Which orbitals give the best lower bound from a few operators: 3 electrons in 3 orbitals of HC≡C···H···AlH₂ with H1 1.75 Å from C2 and 1.60 Å from Al

The reacting complex HC≡C···H···AlH₂, with H1 1.75 Å from C2 and 1.60 Å from Al, in a straight line. We keep 3 electrons in 3 atom-centred combinations of ROHF/def2-SVP orbitals of the doublet, and freeze the other 26. They are 1 = s(H1), 2 = sp(C2), 3 = sp(Al).

Let a_p and b_p remove an up and a down electron from orbital p, and E_pq = a_p†a_q + b_p†b_q. Then H = Σ h_pq E_pq + ½ Σ (pq|rs) (E_pq E_rs − δ_qr E_ps) is defined by these rounded integrals, with h_pq = h_qp and (pq|rs) = (qp|rs) = (rs|pq). Any others are set to zero. That can drop small repulsion integrals, apart from their mean field, which we add to h. With that and the rounding, this H is only a model of the active space. Energies are in millihartree.
h11 = −1266, h22 = −1204, h33 = −769, h12 = −143, h13 = −288, h23 = 1
(11|11) = 810, (11|22) = 362, (11|33) = 368, (22|22) = 672, (22|33) = 207, (33|33) = 383
(12|12) = 7, (13|13) = 14, (23|23) = 2
(11|12) = −5, (11|13) = 11, (11|23) = −7, (22|12) = 4, (22|13) = 5, (22|23) = 17, (33|12) = −6, (33|13) = 24, (33|23) = −11
(12|13) = −3, (13|23) = −2

E₀ is the lowest energy of this finite-basis H for N↑ = 2 up and N↓ = 1 down electrons. Write u_p = a_p†a_p and d_p = b_p†b_p for the occupations. ⟨H⟩ is linear in the moments, the expectation values of normal-ordered products, which make up the reduced density matrices (RDMs). As H is real, we can take the state to be real, so that a product and its adjoint have the same moment. Minimizing ⟨H⟩ over all values of the moments that meet a chosen set of necessary conditions is a semidefinite program, and gives a lower bound (the variational 2-RDM method, or bootstrap).

The N-representability conditions that we impose are:
- Sum rules: ⟨(N↑ − 2)X⟩ = ⟨(N↓ − 1)X⟩ = 0, where X is 1, a_p†a_q or b_p†b_q.
- Box bounds: a product of occupations has a moment between 0 and 1, and any other moment is within ±0.5.
- ⟨A†A⟩ ≥ 0 for each single operator A that is a product of one or two creators or annihilators.
- The square O†O has ⟨O†O⟩ ≥ 0 for every real combination O of the operators in a chosen basis, so that their moment matrix ⟨A†B⟩ is positive semidefinite. It has a block for each way of changing N↑ and N↓: a†a (with b†b and 1), a†b, b†a, aa, ba, bb, a†a†, a†b†, b†b†, a, b, a† and b†. Complete blocks give the P (pair), Q (hole pair) and G (particle–hole) conditions.

This H is small enough to diagonalize, so we do that first. To make a trial state, we take the main kets of the exact lowest state, and optimize and round their amplitudes. This trial state, which we don't normalize, gives an upper bound. In its kets, pq creates the singlet pair a_p†b_q† + a_q†b_p†, pp creates a_p†b_p†, and a lone p creates a_p†.
ψ = 100|11 2⟩ + 83|13 2⟩ + 58|33 2⟩ − 54|22 1⟩ − 48|22 3⟩ − 22|12 3⟩ − 21|11 3⟩ + 12|33 1⟩
Its energy is U ≈ −2791.114, and its correlation energy, counted from the determinant of its most occupied natural orbitals, is 12.1. The orbitals hold 1.13, 1.12 and 0.75 electrons. By the gap we mean U minus the lower bound, and by a gain or loss a rise or fall of the lower bound. We also solve with complete blocks beforehand, and use that bound and E₀ to judge our progress and decide when to stop.

We start with these operators in the basis:
Complete blocks: b†a, aa
The bound is then −3029.3.

A complete block is the same condition in any orbitals, but a few operators are not, and nor are the box bounds. We add up to 17 operators in these orbitals, and then start again in localized orbitals that span the same space. To set that budget, we made a first run in each set of orbitals, not shown here. Each could go past 11 operators while its gap was still large, but had to stop once it had 23 or more. They added 18 and 17 respectively. We took the smallest number, but at least 11. At each step we look for single operators or small groups that would rule out the current minimizer, and shortlist them, mainly by cheap estimates that use ψ. We try each candidate by solving again, and keep the one that raises the bound most per operator. Those that we show or work through are picked afterwards: the winner, and a sample that favours large gains and violations. Choices are made before rounding, and ties or very near ties are broken arbitrarily. Gains, losses and computed bounds follow from the rounded gaps, so a very small gain or loss shows as zero. Moments, matrix entries, weights and other diagnostics are each rounded from unrounded values, so they can disagree in the last digits, or show as zero when small. Numbers are computed in floating point unless they are called proved. Proved bounds are rounded outwards, and the windows between them come from the printed numbers, as do percentages. By the minimizer we mean the optimal moments, taken near their analytic centre if they aren't unique.

In tables, O combines the new operators, and perhaps some already in the basis, so that its square has a negative average at the minimizer.

Steps 1 to 10, showing only what we keep:
step | gap | add | O | ⟨O†O⟩ | in ψ | gain
1 | 238.2 | b3†b1, b3†b2, d3 | b3†b1 − d3 − 0.9 b3†b2 | −1.5 | 0.03 | 115.8
2 | 122.4 | a2†a1 | a2†a1 + 0.9 b3†b2 − 0.6 b3†b1 | −0.88 | 0.031 | 18.5
3 | 103.9 | u1 | d3 − 0.6 b3†b1 − 0.4 u1 | −0.047 | 0.063 | 9.8
4 | 94.1 | u3 | b3†b2 + 0.6 a2†a1 − 0.6 u3 − 0.6 b3†b1 | −0.30 | 0.13 | 12.7
5 | 81.4 | a3†a1 | a3†a1 − d3 − 0.8 u3 + 0.6 u1 | −0.20 | 0.19 | 7.6
6 | 73.8 | a1†a3 | b3†b2 − 0.8 a1†a3 − 0.7 b3†b1 + 0.6 u1 − 0.4 u3 | −0.20 | 0.14 | 18.2
7 | 55.6 | d2 | a2†a1 + 0.7 d2 − 0.6 a3†a1 − 0.3 u1 | −0.065 | 0.15 | 8.3
8 | 47.3 | a1†b2†, a2†b2† | a2†b2† + 0.5 a1†b2† | −0.14 | 0.034 | 26.3
9 | 21.03 | b1†b3 | a2†a1 − 0.7 b1†b3 − 0.5 d2 + 0.4 u1 | −0.18 | 0.054 | 9.17
10 | 11.86 | a2†a3 | a2†a3 + 0.7 d2 + 0.5 b3†b2 | −0.18 | 0.079 | 4.03

The dual solution is a certificate: it writes ⟨H⟩ as the bound plus nonnegative terms, such as weighted squares. A term's slack is its value in ψ, so the slacks add up to the gap and show where the bound, or ψ, falls short. In a tight certificate, an operator's square can therefore have a large weight only if the operator nearly annihilates ψ. A certificate's split into squares isn't unique, so squares that we quote in different places can come from different splits.

Step 11. The gap is 7.83. We try 24 candidates.
Terms with most slack, taking at most one from each block: the square of b1†a2 + 0.71 b3†a2 − 0.59 b1†a1 + 0.4 b2†a2 + … with weight 66 has 1.8; the square of d3 − 0.72 u1 − 0.56 b3†b1 + 0.41 a1†a3 + … with weight 261 has 1.8.
As a check, we then solve for each operator not yet in block a†a, with these gains: the constant → 1.29; a1†a2 → 1.34; u2 → 1.29; a3†a2 → 0.63; d1 → 1.29; b1†b2 → 1.64; b2†b1 → 0.98; b2†b3 → 2.04.
And for each not yet in block a†b†: a1†b1† → 0.40; a1†b3† → 0.01; a2†b1† → 1.25; a2†b3† → 0.35; a3†b1† → 0.27; a3†b2† → 2.11; a3†b3† → 0.28.
The best of these is also the best of our candidates. We keep a3†b2†, which puts a pair into sp(C2) and sp(Al).

If a square averages to −v at the minimizer, forcing it up to zero should raise the bound by about kv²/2, where k is its stiffness. A new operator often gains more than that, since it allows other squares too. One extra solve gives the stiffness of every square: 1/k = gᵀ(∇²Φ)⁻¹g, where g is the gradient of that average with respect to the independent moments, and Φ = −μ Σ log det is the interior-point solver's barrier, summed over the blocks and scalar inequalities, at the central path's point with μ = gap/200.

Step 12. The gap is 5.72. We try 23 candidates, and show 9.
Terms with most slack: the square of d3 − 0.6 b3†b1 − 0.6 u1 + 0.3 b3†b2 + … with weight 257 has 1.7; the square of b1†a2 + 0.7 b3†a2 + 0.44 b2†a2 − 0.4 b1†a1 + … with weight 72 has 1.6.
(a) The minimizer has ⟨a1†b2†b3a2⟩ = 0.16 (0.03 in ψ; coefficient 0 in ⟨H⟩), ⟨a1†b2†b1a2⟩ = 0.00 (0.06 in ψ; coefficient 14 in ⟨H⟩, counting every term with this moment), ⟨u1d2⟩ = 0.10, ⟨u2d1⟩ = 0.55, ⟨u2d3⟩ = 0.28 and ⟨u2b1†b3⟩ = 0.41. For O = b3a2 − 0.8 b2a1 − 0.6 b1a2,
⟨O†O⟩ = ⟨u2d3⟩ + 0.64⟨u1d2⟩ + 0.36⟨u2d1⟩ − 1.6⟨a1†b2†b3a2⟩ − 1.2⟨u2b1†b3⟩ + 0.96⟨a1†b2†b1a2⟩ = 0.28 + 0.06 + 0.20 − 0.26 − 0.49 + 0.00 = −0.21, against 0.077 in ψ.
Adding b2a1, b1a2 and b3a2 would give the enlarged matrix the lowest eigenvalue −0.10, whose eigenvector's square has stiffness 63, which suggests a gain of 0.32. They gain 0.67.
(b) The minimizer has ⟨a1†b2†b3a2⟩ = 0.156 (0.03 in ψ; coefficient 0 in ⟨H⟩), ⟨u2⟩ = 0.96, ⟨d2⟩ = 0.155, ⟨d3⟩ = 0.277, ⟨u1u2⟩ = 0.52, ⟨d2d3⟩ = 0, ⟨b2†b3⟩ = 0.200 and ⟨d3a1†a2⟩ = 0.009. For O = b3†b2 − 0.7 d3 − 0.3 a1†a2,
⟨O†O⟩ = [⟨d2⟩ − ⟨d2d3⟩] + 0.49⟨d3⟩ + 0.09[⟨u2⟩ − ⟨u1u2⟩] − 1.4⟨b2†b3⟩ − 0.6⟨a1†b2†b3a2⟩ + 0.42⟨d3a1†a2⟩ = 0.155 + 0.136 + 0.040 − 0.280 − 0.094 + 0.004 = −0.039, against 0.034 in ψ.
Adding a1†a2 would give eigenvalue −0.046 and stiffness 360, so we expect 0.38. It gains 1.02.
Gains from other candidates: u2 → 0.99; a3†a2 → 0.45; d1 → 0.99; b2†b3 → 0.95; a1†b1 and a1†b3 → 1.00; a1†b3 and a2†b2 → 0.55; a2†b3† → 0.30.
We keep a1†a2, which moves an electron from sp(C2) to s(H1).

Step 13. The gap is 4.70. We try 23 candidates, and show 6.
Slack in each block or other part of the certificate, leaving out any that rounds to zero: single operators 0.33, a†a 2.33, b†a 2.02, a†b† 0.02.
The off-diagonal moments that lower the minimizer's energy most, relative to ψ, are ⟨a1†a2⟩ = 0.110 (0.105 in ψ; coefficient −286 in ⟨H⟩), ⟨u3b1†b3⟩ = 0.152 (0.169 in ψ; coefficient 48 in ⟨H⟩), ⟨a1†b1†b3a3⟩ = 0.128 (0.154 in ψ; coefficient 28 in ⟨H⟩) and ⟨b1†b2⟩ = 0.2926 (0.2902 in ψ; coefficient −286 in ⟨H⟩).
add | lowest eigenvector of the enlarged matrix | eigenvalue −v | eigenvector's square in ψ | k | kv²/2 | gain
u2 | 0.6 u2 − 0.5 b1†b3 − 0.3 b3†b1 − 0.3 d2 + … | −0.031 | 0.011 | 480 | 0.23 | 1.21
u2, b1†b2 | 0.5 b1†b2 + 0.5 u2 − 0.4 b1†b3 − 0.3 u3 + … | −0.059 | 0.0071 | 170 | 0.30 | 2.48
d1 | 0.6 d1 − 0.6 b1†b3 + 0.3 a2†a1 − 0.3 u3 + … | −0.012 | 0.0025 | 6500 | 0.47 | 1.21
a1†b1, a3†b2 | 0.9 a3†b2 + 0.5 a1†b1 | −0.021 | 0.0002 | 1400 | 0.31 | 0.35
b1a2, b3a2 | 0.8 b3a2 − 0.6 b1a2 | −0.015 | 0.0074 | 1600 | 0.18 | 0.18
a2†b1† | 0.7 a2†b1† + 0.7 a2†b2† + 0.3 a1†b2† + 0.2 a3†b2† | −0.033 | 0.0063 | 330 | 0.18 | 0.27
We keep u2 and b1†b2.

With 17 operators added, the bound is −2793.330 and the gap is 2.216.

The sum-of-squares certificate for the conditions that we chose, rounded to rational numbers and verified in exact arithmetic, proves E₀ ≥ −2793.331. These are some of its main squares:
weight | operator | slack
410 | d3 + 0.62 b1†b3 − 0.55 u1 + 0.55 d2 + … | 0.57
154 | a1†a3 − 0.9 u1 + 0.76 u3 − 0.72 a3†a1 + … | 0.16
55 | b1†a2 + 0.71 b3†a2 + 0.47 b2†a2 − 0.45 b1†a1 + … | 0.56
The operator a1†a3 − 0.9 u1 takes an electron from the antibonding combination of sp(Al) and s(H1), φ3 − 0.9φ1 (where φ_p is orbital p), which holds only 0.04 up electrons. So its square averages to only 0.036 in ψ, against 0.44 for a1†a3 alone.

With the trial state, we have proved −2793.331 ≤ E₀ ≤ −2791.114, a window of 2.217, or 18% of ψ's correlation energy. Our earlier diagonalization gave E₀ ≈ −2791.128, so the lower bound is off by 2.203 and the upper by 0.014.

Now take localized orbitals. In terms of the first set of orbitals χ, they are:
1 = σ(C2–H1–Al) ≈ 0.74χ1 + 0.39χ2 + 0.55χ3
2 = sp(C2) − sp(Al) ≈ −0.21χ1 + 0.91χ2 − 0.36χ3
3 = σ*(H1–Al) ≈ 0.64χ1 − 0.15χ2 − 0.75χ3
The integrals are rounded afresh, so E₀ may change a little:
h11 = −1421, h22 = −1140, h33 = −677, h12 = −50, h13 = −171, h23 = 57
(11|11) = 515, (11|22) = 391, (11|33) = 440, (22|22) = 529, (22|33) = 306, (33|33) = 420
(12|12) = 94, (13|13) = 97, (23|23) = 32
(11|12) = −46, (11|13) = 115, (11|23) = −36, (22|12) = 96, (22|13) = 41, (22|23) = −73, (33|12) = −61, (33|13) = 94, (33|23) = −15
(12|13) = −15, (12|23) = −30, (13|23) = −32

As before, we first diagonalize H, solve with complete blocks, and make a trial state:
ψ = 200|11 2⟩ − 16|33 2⟩ + 11|12 3⟩ − 7|33 1⟩ + 5|11 3⟩ + 5|13 2⟩ − 3|22 3⟩
Its energy is U ≈ −2790.616, and its correlation energy, counted from its first ket, is 11.6. The orbitals hold 1.98, 1.00 and 0.02 electrons.

With the same starting basis, the bound is −3299.

Step 1. The gap is 508. We try 22 candidates, and show 7.
Slack by part: box bounds 126, b†a 377, aa 5.
Terms with most slack: the square of b2†a1 + 0.67 b1†a1 − 0.63 b2†a2 + 0.24 b3†a3 + … with weight 137 has 200; 147(0.5 + ⟨d2a1†a2⟩) has 74; 104(0.5 − ⟨u2b2†b3⟩) has 52.
Off the diagonal, the energy is lowered most by ⟨u1b1†b3⟩ = −0.42 (0.03 in ψ; coefficient 230 in ⟨H⟩), ⟨d2a1†a2⟩ = −0.5 (0.00 in ψ; coefficient 192 in ⟨H⟩), ⟨u2b2†b3⟩ = 0.5 (0.00 in ψ; coefficient −146 in ⟨H⟩) and ⟨a1†b1†b2a2⟩ = −0.37 (0.00 in ψ; coefficient 188 in ⟨H⟩).
add | eigenvector | −v | in ψ | k | kv²/2 | gain
a1†a2, d2 | 0.8 a1†a2 + 0.6 d2 | −0.34 | 0.005 | 2200 | 127 | 65
a1†a2, d2, b2†b3 | 0.6 a1†a2 − 0.6 b2†b3 + 0.5 d2 | −0.82 | 0.006 | 1600 | 538 | 185
b2a1, b3a1, b2a2 | 0.6 b3a1 − 0.6 b2a2 − 0.5 b2a1 | −0.71 | <0.001 | 1100 | 277 | 105
b2a2, b3a2 | 0.8 b3a2 − 0.6 b2a2 | −0.40 | 0.005 | 2300 | 184 | 51
a1†b2†, a1†b3†, a2†b2† | 0.7 a2†b2† + 0.5 a1†b2† − 0.4 a1†b3† | −0.66 | <0.001 | 1700 | 370 | 158
a1†b2†, a2†b1†, a2†b2† | 0.7 a2†b2† + 0.6 a1†b2† + 0.3 a2†b1† | −0.62 | 0.001 | 3000 | 577 | 222
a1†b2†, a2†b2† | 0.7 a2†b2† + 0.7 a1†b2† | −0.53 | 0.001 | 2400 | 337 | 123
We keep a1†b2†, a2†b1† and a2†b2†. The operator a1†b2† + 1.6 a2†b2† puts an electron into the combination of orbitals φ1 + 1.6φ2, which already holds 1.00 up electrons. So its square averages to only 0.00067 in ψ, against 0.0072 for a1†b2† alone. The new certificate has a1†b2† in the square of a1†b2† + 0.92 a2†b2† + 0.48 a2†b1†, with weight 182, and its cross terms with a1†b2† supply 175 of the coefficient 188 of ⟨a1†b2†b1a2⟩ in ⟨H⟩.

Step 2. The gap is 285.9. We try 22 candidates, and show 13.
Slack by part: box bounds 31, single operators 2, b†a 245, aa 7, a†b† 1.
Terms with most slack: the square of b2†a2 + 0.79 b3†a1 + 0.79 b3†a2 + 0.59 b2†a1 + … with weight 48 has 124; 62(0.5 − ⟨a1†b3†b2a2⟩) has 31.
(a) The minimizer has ⟨a1†b2†b3a2⟩ = 0.39 (0.00 in ψ; coefficient −60 in ⟨H⟩), ⟨d2⟩ = 0.31 (0.00 in ψ), ⟨u1⟩ = 0.98, ⟨u2⟩ = 0.77, ⟨d3⟩ = 0, ⟨u1d2⟩ = 0.31 and ⟨u2d3⟩ = 0. For O = a1†b2† − 0.8 a2†b3†,
⟨O†O⟩ = [1 − ⟨u1⟩ − ⟨d2⟩ + ⟨u1d2⟩] + 0.64[1 − ⟨u2⟩ − ⟨d3⟩ + ⟨u2d3⟩] − 1.6⟨a1†b2†b3a2⟩ = 0.02 + 0.15 − 0.62 = −0.45, against 0.003 in ψ.
Adding a2†b3† would give eigenvalue −0.49 and stiffness 680, so we expect 82. It gains 68.1.
(b) The minimizer has ⟨a1†b3†b2a2⟩ = 0.5 (0.00 in ψ; coefficient −60 in ⟨H⟩), ⟨u1u2⟩ = 0.75 and ⟨d2d3⟩ = 0. For O = b2†b3 − 0.8 a1†a2 − 0.5 a2†a1,
⟨O†O⟩ = [⟨d3⟩ − ⟨d2d3⟩] + 0.64[⟨u2⟩ − ⟨u1u2⟩] + 0.25[⟨u1⟩ − ⟨u1u2⟩] − 1.6⟨a1†b3†b2a2⟩ − ⟨a1†b2†b3a2⟩ = 0.00 + 0.01 + 0.06 − 0.80 − 0.39 = −1.12, against 0.01 in ψ.
Adding a1†a2, a2†a1 and b2†b3 would give eigenvalue −0.59 and stiffness 870, so we expect 151. They gain 78.4.
(c) For O = a1†a2 − b2†b3,
⟨O†O⟩ = [⟨u2⟩ − ⟨u1u2⟩] + [⟨d3⟩ − ⟨d2d3⟩] − 2⟨a1†b3†b2a2⟩ = 0.02 + 0.00 − 1.00 = −0.98, against 0.02 in ψ.
Adding a1†a2 and b2†b3 would give eigenvalue −0.49 and stiffness 2500, so we expect 300, except that a gain can't exceed the gap. They gain 51.7.
Gains from other candidates: a1†a2, a1†a3 and b2†b3 → 74.4; a1†b1 and a1†b3 → 60.3; a1†b2 and a2†b1 → 56.7; a1†b2 and a2†b3 → 52.3; a1†b2 and a3†b3 → 28.3; b3a1 and b2a2 → 49.7; b3a1, b2a2 and b1a3 → 63.1; a1†b1† → 66.3; a1†b3† → 55.2; a3†b2† → 18.1.
We keep a2†b3†, which puts a pair into sp(C2) − sp(Al) and σ*(H1–Al).

Step 3. The gap is 217.8. We try 22 candidates, and show 9.
Off the diagonal, the energy is lowered most by ⟨a1†b1†b3a3⟩ = −0.41 (−0.08 in ψ; coefficient 194 in ⟨H⟩), ⟨u1b1†b3⟩ = −0.22 (0.03 in ψ; coefficient 230 in ⟨H⟩) and ⟨a1†b1†b2a2⟩ = −0.26 (0.00 in ψ; coefficient 188 in ⟨H⟩).
add | eigenvector | −v | in ψ | k | kv²/2 | gain
u1, a1†a2, b2†b3 | 0.7 b2†b3 − 0.6 a1†a2 − 0.3 u1 | −0.60 | 0.073 | 1200 | 216 | 81.4
a1†a3, b2†b3 | 0.7 b2†b3 − 0.7 a1†a3 | −0.36 | 0.007 | 760 | 49 | 30.8
a1†b2, a2†b3 | 0.7 a1†b2 + 0.7 a2†b3 | −0.50 | 0.001 | 840 | 105 | 46.9
a2†b3, a3†b2 | 0.8 a2†b3 − 0.6 a3†b2 | −0.22 | 0.001 | 1600 | 39 | 24.8
b2a1, b3a1 | 0.8 b3a1 − 0.6 b2a1 | −0.38 | <0.001 | 530 | 38 | 35.8
b2a1, b3a1, b2a2 | 0.7 b3a1 − 0.5 b2a2 − 0.4 b2a1 | −0.66 | <0.001 | 1100 | 240 | 85.6
b3a1, b2a2 | 0.7 b3a1 − 0.7 b2a2 | −0.45 | 0.002 | 730 | 74 | 45.9
b2a2, b3a3 | 0.8 b3a3 + 0.6 b2a2 | −0.22 | 0.005 | 1600 | 39 | 24.3
a1†b3† | 0.7 a1†b3† − 0.6 a2†b2† − 0.3 a1†b2† − 0.2 a2†b3† + … | −0.51 | 0.001 | 760 | 99 | 47.0
We keep a1†b3†, which puts a pair into σ(C2–H1–Al) and σ*(H1–Al). Since a1†b3† puts an electron into the nearly full σ(C2–H1–Al), it nearly annihilates ψ, and its square averages to only 0.0011 there. The new certificate has a1†b3† in the square of a1†b3† − 0.62 a2†b2† − 0.57 a1†b2† − 0.22 a2†b3† + …, with weight 79, and its cross terms with a1†b3† supply 90 of the coefficient 114 of ⟨b2†b3⟩ in ⟨H⟩.

Steps 4 to 12, showing only what we keep:
step | gap | add | O | ⟨O†O⟩ | in ψ | gain
4 | 170.8 | a1†b1†, a3†b3† | a1†b1† + 0.8 a2†b2† + 0.5 a3†b3† | −0.73 | 0.17 | 85.1
5 | 85.7 | b2a2, b3a2 | b2a2 − b3a2 | −1.0 | 0.01 | 46.8
6 | 38.9 | b3a1, b2a3 | b3a1 − 0.9 b2a3 | −0.34 | 0.004 | 22.7
7 | 16.24 | b3a3 | b2a2 + b3a3 | −0.15 | 0.008 | 4.91
8 | 11.33 | b1a3 | b3a1 + b1a3 | −0.043 | 0.0019 | 3.93
9 | 7.40 | b2a1 | b2a1 − b3a3 | −0.10 | 0.011 | 2.61
10 | 4.79 | b1a1 | b3a3 − 0.8 b3a1 + 0.2 b1a1 | −0.023 | 0.012 | 1.87
11 | 2.923 | b1a2 | b3a2 + 0.7 b2a3 + 0.6 b3a3 − 0.2 b1a2 | −0.014 | 0.020 | 1.014
12 | 1.909 | a3†b1† | a3†b1† + 0.05 a3†b3† | −0.0029 | 0.00062 | 0.783

With 17 operators added, the bound is −2791.742 and the gap is 1.126.

The sum-of-squares certificate for the conditions that we chose, rounded to rational numbers and verified in exact arithmetic, proves E₀ ≥ −2791.742. These are some of its main squares:
weight | operator | slack
804 | b3a3 + 0.08 b1a1 + 0.05 b3a1 + 0.04 b3a2 + … | 0.03
463 | b2a3 − 0.13 b1a3 + 0.07 b3a2 − 0.07 b1a2 + … | 0.13
342 | a1†b1† + 0.27 a2†b2† + 0.15 a3†b1† − 0.13 a2†b1† + … | 0.17
To see why b3a3 and b1a1 go together, note that b3a3|33 2⟩ = b1a1|11 2⟩. These kets have amplitudes −16 and 200 in ψ, so they cancel in b3a3 + 0.08 b1a1. Its square averages to 0.0012 in ψ, against 0.0075 for b3a3 alone.

With the trial state, we have proved −2791.742 ≤ E₀ ≤ −2790.615, a window of 1.127, or 10% of ψ's correlation energy. Our earlier diagonalization gave E₀ ≈ −2790.627, so the lower bound is off by 1.115 and the upper by 0.012.

Each set of orbitals has its own trial state, and complete blocks would leave them gaps of 0.014 and 0.012. So to compare them, we give how far each gap is above that:
operators added, at most | atom-centred orbitals | localized orbitals
0 | 238.2 | 508
3 | 122.4 | 285.9
7 | 73.8 | 85.7
10 | 47.3 | 38.9
14 | 5.71 | 4.78
17 | 2.202 | 1.114